Handy–Bessis bounds for the potential 2/r⁴ − 1/r + r + 0.25r² (three dimensions, ℓ = 3)

A particle in three dimensions has H = ½p² + V(r), with V = 2/r⁴ − 1/r + r + 0.25r² and ħ = m = 1. Its angular momentum is ℓ = 3. Bound the lowest level of this sector, E₀.

Bounds, including derived ones, are rounded outwards (lower ones down, upper ones up). Widths and widening factors come from the printed numbers, and keep two significant digits.

The reduced radial function u obeys −0.5u″ + Uu = Eu, with U = 2r⁻⁴ + 6r⁻² − r⁻¹ + r + 0.25r², and vanishes at the origin faster than any power. The lowest state has no node, so μₜ = ∫rᵗu dr are the moments of a positive measure. For a test function h, (H − E)h = R with
  R = −0.5h″ + (0.25r² + r − r⁻¹ + 6r⁻² + 2r⁻⁴ − E)h.
At E = E₀, ∫Ru dr = 0. Taking h = rᵗ for any integer t gives
  0.25μₜ₊₂ + μₜ₊₁ − Eμₜ − μₜ₋₁ − 0.5(t + 3)(t − 4)μₜ₋₂ + 2μₜ₋₄ = 0
With μ₀ = 1, in terms of E, μ₁, μ₋₁, μ₂, μ₋₂ and μ₃,
  μ₋₄ = 0.5E − 0.5μ₁ + 0.5μ₋₁ − 0.125μ₂ − 3μ₋₂
  μ₋₅ = (−28 − 2μ₁ − 20Eμ₁ + 120μ₋₁ + 8Eμ₋₁ + 20μ₂ + 8μ₋₂ + 5μ₃)/16
  μ₋₃ = 0.5 + 0.5Eμ₁ − 3μ₋₁ − 0.5μ₂ − 0.125μ₃
  μ₋₆ = (2 − 12E + 12μ₁ + 4Eμ₁ − 44μ₋₁ − μ₂ + 72μ₋₂ + 8Eμ₋₂ − μ₃)/16

Their Hankel matrix must be positive, also when weighted by r. Where that fails, some h has R > 0, which the integral above forbids at E₀. At E = 4.7,
  h = r³ − 10r² + 34.6r − 49.7 + 36r⁻¹ − 13r⁻² + 2r⁻³
  h″ = 6r − 20 + 72r⁻³ − 78r⁻⁴ + 24r⁻⁵
  R = 0.25r⁵ − 1.5r⁴ − 6.05r³ + 68.175r² − 190.32r + 181.74 + 77.6r⁻¹ − 291.1r⁻² + 252.8r⁻³ − 140.4r⁻⁴ + 72r⁻⁵ − 26r⁻⁶ + 4r⁻⁷
R is positive for r > 0, with minimum 0.075 at r ≈ 1.88. As h > 0 too, the local energy E + R/h exceeds E, and E₀ > 4.7 (Barta).
At E = 5.5,
  h = r⁴ − 15r³ + 88.4r² − 258.8r + 403.6 − 354.7r⁻¹ + 176.5r⁻² − 46r⁻³ + 5r⁻⁴
  h″ = 12r² − 90r + 176.8 − 709.4r⁻³ + 1059r⁻⁴ − 552r⁻⁵ + 100r⁻⁶
  R = 0.25r⁶ − 2.75r⁵ + 1.6r⁴ + 105.2r³ − 629.1r² + 1604.925r − 1827.575 + 129.45r⁻¹ + 1937.6r⁻² − 2209.6r⁻³ + 1355.2r⁻⁴ − 714.4r⁻⁵ + 333r⁻⁶ − 92r⁻⁷ + 10r⁻⁸
R is positive for r > 0, with minimum 0.057 at r ≈ 1.46. Here h changes sign at r ≈ 1.00 and 3.70. Kept only where h < 0, so that hR < 0, the test function is a trial state of energy below E, so E₀ < 5.5.
The table has the best bounds found as more moments are used, each with an exactly checked h. Diagonalization guides the search for E. The interval's width is relative to the first excitation energy in this sector, E₁ − E₀ ≈ 1.92.

moments | matrix size | E₀ | width | seconds
r⁻⁴ to r² | 4 | ≥ 4.08 | — | 0.03
r⁻⁵ to r³ | 5 | ≥ 4.08 | — | 0.03
r⁻⁶ to r⁴ | 6 | ≥ 4.43 | — | 0.05
r⁻⁷ to r⁵ | 7 | [4.85, 11.22] | 3.3 | 0.08
r⁻⁸ to r⁶ | 8 | [4.85, 5.41] | 0.29 | 0.06
r⁻⁹ to r⁷ | 9 | [5.00, 5.36] | 0.19 | 0.08
r⁻¹¹ to r⁹ | 11 | [5.088, 5.151] | 0.033 | 0.1
r⁻¹³ to r¹¹ | 13 | [5.129, 5.145] | 0.0083 | 0.2
r⁻¹⁵ to r¹³ | 15 | [5.1342, 5.1362] | 0.0010 | 0.2
r⁻¹⁷ to r¹⁵ | 17 | [5.13460, 5.13505] | 2.3×10⁻⁴ | 0.4
r⁻²¹ to r¹⁹ | 21 | [5.1349436, 5.134953] | 4.9×10⁻⁶ | 0.7

With moments from r⁻¹¹ to r⁹: leaving out the matrix weighted by r widens the interval to [4.59, 127.50], by a factor of 2000.

Let E* be the lowest level for ℓ = 4. With test functions h,
  R = −0.5h″ + (0.25r² + r − r⁻¹ + 10r⁻² + 2r⁻⁴ − E)h
  0.25μₜ₊₂ + μₜ₊₁ − Eμₜ − μₜ₋₁ − 0.5(t + 4)(t − 5)μₜ₋₂ + 2μₜ₋₄ = 0
  μ₋₄ = 0.5E − 0.5μ₁ + 0.5μ₋₁ − 0.125μ₂ − 5μ₋₂
  μ₋₅ = (−44 − 2μ₁ − 36Eμ₁ + 360μ₋₁ + 8Eμ₋₁ + 36μ₂ + 8μ₋₂ + 9μ₃)/16
  μ₋₃ = 0.5 + 0.5Eμ₁ − 5μ₋₁ − 0.5μ₂ − 0.125μ₃
At E = 5.7,
  h = r³ − 11r² + 43r − 73.3 + 63r⁻¹ − 27r⁻² + 5r⁻³
  h″ = 6r − 22 + 126r⁻³ − 162r⁻⁴ + 60r⁻⁵
  R = 0.25r⁵ − 1.75r⁴ − 5.95r³ + 86.375r² − 284.65r + 332.06 + 120.45r⁻¹ − 659.1r⁻² + 651.5r⁻³ − 340.6r⁻⁴ + 146r⁻⁵ − 54r⁻⁶ + 10r⁻⁷
R is positive for r > 0, with minimum 0.018 at r ≈ 2.12. Also h > 0, so E* > 5.7.
Moments from r⁻²¹ to r¹⁹ put E* in [6.0786352, 6.078649], and E* − E₀ in [0.9436822, 0.9437054].